Frustrating spins 5/2 on an edge-capped tetrahedron

All 5 sites have spin s = 5/2. H = Σ J Sᵢ·Sⱼ over 8 bonds:
J = 2 on 1–5, 2–5, 3–4
J = 1 on 1–3, 2–3
J = x on 1–2, 1–4, 2–4
As x rises from 0, bound the first point x* at which the ground state's total spin changes.

Bounds are rounded outwards (lower ones down, upper ones up), and the intercepts and slopes of the states' lines are rounded up. Percentages come from the printed bounds.

Write H = A + xB. For x ≤ 0, Lieb–Mattis applies to the sublattices {1,2,4} and {3,5}, of spins 3×5/2 = 15/2 and 2×5/2 = 5, so S = 5/2. Let E be the lowest energy with S = 5/2, and F that of the other 12 sectors. Certified diagonalization (<0.1 s) gives, at x = 0:
S | multiplets | energy ≥ | slope ⟨B⟩ ≤
1/2 | 45 | −49.403 | 3.136
3/2 | 84 | −53.833 | 9.860
5/2 | 111 | −58.186 | 17.910
7/2 | 120 | −53.460 | 17.947
9/2 | 115 | −47.385 | 17.986
11/2 | 100 | −39.963 | 18.028
The 7 sectors left out have energy ≥ −31.194.

Split B into solvable pieces, with S(…) summing spins:
  0.5 S(1,2,4)² ≥ 0.5×(1/2)×(3/2) = 0.375
Subtract the squares' s(s+1) terms, 1.5×8.75 = 13.125. So B ≥ 0.375 − 13.125 = −12.75. By Weyl, F ≥ −53.833 − 12.75x while E's state at x = 0 gives E ≤ −58.185 + 17.91x, so x* ≥ 4.352/30.66 ≥ 0.141.

E and F are concave, so they lie above their chords and below their states' lines ⟨A⟩ + x⟨B⟩. The spin holds while one of E's lines is under F's chords, and has changed once one of F's lines is under E's chords. A coarse scan first finds the spin changed at x = 1, so start there.
x = 1: E ≥ −41.884 with line −44.019 + 2.137x, and F ≥ −47.251 (S = 1/2) with line −47.499 + 0.251x.
  −58.185 + 17.91x minus F's chord is −4.352 at 0 and 6.976 at 1, so x* ≥ 1×4.352/11.328 ≥ 0.38.
  −47.499 + 0.251x minus E's chord is 10.687 at 0 and −5.364 at 1, so x* ≤ 1×10.687/16.051 ≤ 0.67.
x = 0.5: E ≥ −49.412 with line −57.919 + 17.016x, and F ≥ −49.127 (S = 3/2) with line −53.539 + 8.827x.
  [0, 0.5] is safe: at worst, at 0.5, −49.411 < −49.127.
  −57.919 + 17.016x minus F's chord is −0.284 at 0.5 and 6.348 at 1, so x* ≥ 0.5 + 0.5×0.284/6.632 ≥ 0.521.
  −53.539 + 8.827x minus E's chord is 0.2865 at 0.5 and −2.828 at 1, so x* ≤ 0.5 + 0.5×0.2865/3.1145 ≤ 0.546.
x = 0.56: E ≥ −48.397 with line −57.811 + 16.8111x, and F ≥ −48.603 (S = 3/2) with line −53.4382 + 8.6345x.
  −57.811 + 16.8111x minus F's chord is −0.27845 at 0.5 and 0.206216 at 0.56, so x* ≥ 0.5 + 0.06×0.27845/0.484666 ≥ 0.5344.
  −53.4382 + 8.6345x minus E's chord is 0.29105 at 0.5 and −0.20588 at 0.56, so x* ≤ 0.5 + 0.06×0.29105/0.49693 ≤ 0.5352.

So 0.5344 ≤ x* ≤ 0.5352. The width is 0.15% of the lower end, and Weyl's bound reached 26% of that end. To first order in x, S = 3/2 would cross at (−53.833 + 58.186)/(17.91 − 9.86) ≈ 0.541. Classical spins start to cant near 0.500. Further diagonalization finds a ground state with S = 3/2 at x = 0.537; S = 1/2 at x = 1 and 1.5; S = 3/2 at x = 2; S = 1/2 at x = 3, 5 and 10.